Casimir bounds for a Heisenberg magnet on a graph of five sites and seven bonds

Site i has spin sᵢ and spin vector Sᵢ (ħ = 1). Enclose the lowest eigenvalue E₀ of
  (a) H = S₁·S₂ + S₁·S₃ + S₂·S₃ + S₂·S₄ + S₂·S₅ + S₃·S₄ + S₃·S₅, with all spins 1/2
  (b) H = 2S₁·S₂ + 2S₁·S₃ + S₂·S₃ + 2S₂·S₄ + 2S₂·S₅ + 2S₃·S₄ + 2S₃·S₅, with all spins 1/2

Bounds are rounded outwards (lower ones down, upper ones up). Percentages come from the rounded numbers as printed.

(a) Giving each term its own lowest eigenvalue, E₀ ≥ −21/4. Larger blocks can do better, and the addition of angular momenta solves some of them.

If the spins of two groups of sites add up to p ≥ q, the scalar product of their spin vectors is at least −q(p + 1). Allowing stars (a site with some of its neighbours), write H as the sum of the left sides in
  S₂·(S₁ + S₄ + S₅) ≥ −(1/2)·(5/2) = −5/4
  S₃·(S₁ + S₂ + S₄ + S₅) ≥ −(1/2)·3 = −3/2
So E₀ ≥ −11/4 = −2.75.

Over all pairs of a group with total spin S, Σ Sᵢ·Sⱼ = [S(S+1) − Σ sᵢ(sᵢ+1)]/2. Allowing fully connected groups, write H as the sum of the left sides in
  (2/3)S₂·(S₁ + S₄ + S₅) ≥ −(2/3)·(1/2)·(5/2) = −5/6
  (2/3)S₃·(S₁ + S₄ + S₅) ≥ −5/6
  (1/3)[S₁·S₂ + S₁·S₃ + S₂·S₃] ≥ (1/3)(3/4 − 3·(3/4))/2 = −1/4
  (1/3)[S₂·S₃ + S₂·S₄ + S₃·S₄] ≥ −1/4
  (1/3)[S₂·S₃ + S₂·S₅ + S₃·S₅] ≥ −1/4
The shared terms add up: 2/3 + 1/3 = 1 for S₁·S₂, S₂·S₄, S₂·S₅, S₁·S₃, S₃·S₄, S₃·S₅; 1/3 + 1/3 + 1/3 = 1 for S₂·S₃. So E₀ ≥ −29/12 ≥ −2.4167. Allowing bipartite blocks (two groups with every bond between them) gains nothing.

For an upper bound, take the state with
  S₁ + S₄ + S₅ (spin 3/2) and S₂ + S₃ (spin 1) coupled to spin 1/2 up, with scalar product −5/2 and ⟨S₁ᶻ⟩ = ⟨S₄ᶻ⟩ = ⟨S₅ᶻ⟩ = 5/18, ⟨S₂ᶻ⟩ = ⟨S₃ᶻ⟩ = −1/6
In a group of sites at its largest spin p, Sᵢ acts as sᵢ/p times the group's spin, and an inner bond gives sᵢsⱼ. The moments follow from a rule: if spins p and q are coupled to total spin S with Sᶻ = S, the first has the mean z component [S(S+1) + p(p+1) − q(q+1)]/(2S + 2). This gives ⟨H⟩ = −5/12 − 5/12 + 1/4 − 5/12 − 5/12 − 5/12 − 5/12 = −9/4 = −2.25.

Hence −2.4167 ≤ E₀ ≤ −2.25, a gap of 7.4% of the trial energy's depth below the spectrum's mean (at 0). Numerically (uncertified) E₀ ≈ −2.2500, so the lower bound has all of the slack.

(b) Term by term, E₀ ≥ −39/4.

Allowing stars, write H as the sum of the left sides in
  2S₂·(S₁ + S₄ + S₅) ≥ −2·(1/2)·(5/2) = −5/2
  S₃·(S₁ + S₄ + S₅) ≥ −5/4
  S₃·(S₁ + S₂ + S₄ + S₅) ≥ −3/2
Here 1 + 1 = 2 for S₁·S₃, S₃·S₄, S₃·S₅. So E₀ ≥ −21/4 = −5.25.

Allowing fully connected groups, write H as the sum of the left sides in
  (5/3)S₂·(S₁ + S₄ + S₅) ≥ −(5/3)·(1/2)·(5/2) = −25/12
  (5/3)S₃·(S₁ + S₄ + S₅) ≥ −25/12
  (1/3)[S₁·S₂ + S₁·S₃ + S₂·S₃] ≥ −1/4
  (1/3)[S₂·S₃ + S₂·S₄ + S₃·S₄] ≥ −1/4
  (1/3)[S₂·S₃ + S₂·S₅ + S₃·S₅] ≥ −1/4
Here 5/3 + 1/3 = 2 for S₁·S₂, S₂·S₄, S₂·S₅, S₁·S₃, S₃·S₄, S₃·S₅; 1/3 + 1/3 + 1/3 = 1 for S₂·S₃. So E₀ ≥ −59/12 ≥ −4.9167. Allowing bipartite blocks gains nothing.

For an upper bound, take the state with
  S₁ + S₄ + S₅ (spin 3/2) and S₂ + S₃ (spin 1) coupled to spin 1/2 up, with scalar product −5/2 and ⟨S₁ᶻ⟩ = ⟨S₄ᶻ⟩ = ⟨S₅ᶻ⟩ = 5/18, ⟨S₂ᶻ⟩ = ⟨S₃ᶻ⟩ = −1/6
This gives ⟨H⟩ = 2·(−5/12) + 2·(−5/12) + 1/4 + 2·(−5/12) + 2·(−5/12) + 2·(−5/12) + 2·(−5/12) = −19/4 = −4.75.

Hence −4.9167 ≤ E₀ ≤ −4.75, a gap of 3.5% of the trial energy's depth below the spectrum's mean (at 0). Numerically E₀ ≈ −4.7500, so the lower bound has all of the slack.